Gap of an XYZ ferromagnet at its factorizing field on the square lattice

Spins ½ sit on the square lattice (each site has 4 neighbours). H sums a term h over the bonds: P + 3Q, where P projects on |↑↑⟩ − 2|↓↓⟩ and Q on the singlet. Bound the least nonzero level Δ in the limit of large tori.

All bounds are rounded outwards (lower ones down, upper ones up). The percentage width comes from the printed bounds.

In Pauli matrices, h = 1 − (19/20)XX′ − (11/20)YY′ − (1/2)ZZ′ − (3/20)(Z + Z′). The two uniform products of |↑⟩ ± (√2/2)|↓⟩ have zero energy, and overlap by 1/3 per site.

Upper bounds. Call one ground state's spin 0 and the orthogonal spin 1. Then h gives 01 the energy 19/10 and 11 the energy 1/5, with amplitude −11/10 for 01 ↔ 10 and −√2/5 for 01 ↔ 11. Waves of a few flips become orthogonal to both ground states on large tori. One flip spread evenly over all sites costs 4 × 4/5 = 16/5. The normalized uniform waves of one flip and two on bonds have the matrix [[16/5,−4/5], [−4/5,58/5]], whose lowest level gives Δ ≤ 3.13. Bloch waves of all configurations within 1, 2 moves of one flip (3, 13 per cell, 0.04 s) give 3.13, 3.10, and 98.2% of the best one's weight is on single flips. Allowing up to 5 moves gains nothing in the first 3 digits.

Lower bounds come from H² ≥ γH. In H², products of disjoint bonds are ≥ 0, and adjacent ones obey {h,h′} ≥ −c(h + h′), with c set by the worse parity sector of three spins:
on ↓↑↑, ↑↓↑, ↑↑↓, ↓↓↓: h + h′ = [[17,−15,0,−4], [−15,30,−15,0], [0,−15,17,−4], [−4,0,−4,16]]/10, {h,h′} = [[60,−255,241,−92], [−255,450,−255,120], [241,−255,60,−92], [−92,120,−92,128]]/100, c = 181/170
Also h ≤ h² ≤ 3h. So each bond is left with γ = 1 − 6 × 181/170 ≈ −5.4, which proves nothing.

Knabe's argument squares the star of bonds at each site, which counts each adjacent pair once and each h² twice. The star of 4 has gap ≥ 0.958 (a root of 100x⁴ − 1940x³ + 11833x² − 23394x + 13176). Then each bond is left with γ = 0.958 + 0.958 − 3 ≈ −1.1, which proves nothing.
The squares of bonds have gap ≥ 1.26 (a root of 25x³ − 350x² + 1182x − 984). Square each instead, correct the count of h², and pay c for the adjacent pairs left over. Then each bond is left with γ = 2 × 1.26 − 3 − 2 × 181/170 ≈ −2.6, which proves nothing.

A semidefinite program instead splits H² − γH, sharing out its nearby products and each P and Q among clusters so that every cluster's operator is ≥ 0:
clusters added | shapes so far | unknown weights | Δ ≥ | seconds
three connected sites | 2 | 4 | fails (≈ −3.6) | 0.01
a site with its neighbours and all their mutual bonds | 3 | 8 | 0.684 | 0.04
loops of 4 sites | 4 | 12 | 1.18 | 0.06
all connected sets of 4 | 8 | 39 | 1.26 | 0.1
all connected sets of 5 | 19 | 165 | 1.91 | 0.3
two loops with a common bond, up to 7 sites | 20 | 179 | 2.31 | 0.5
Without the products of disjoint bonds, the last row would give 0.684.

So 2.31 ≤ Δ ≤ 3.10, a width of 25% of the upper bound.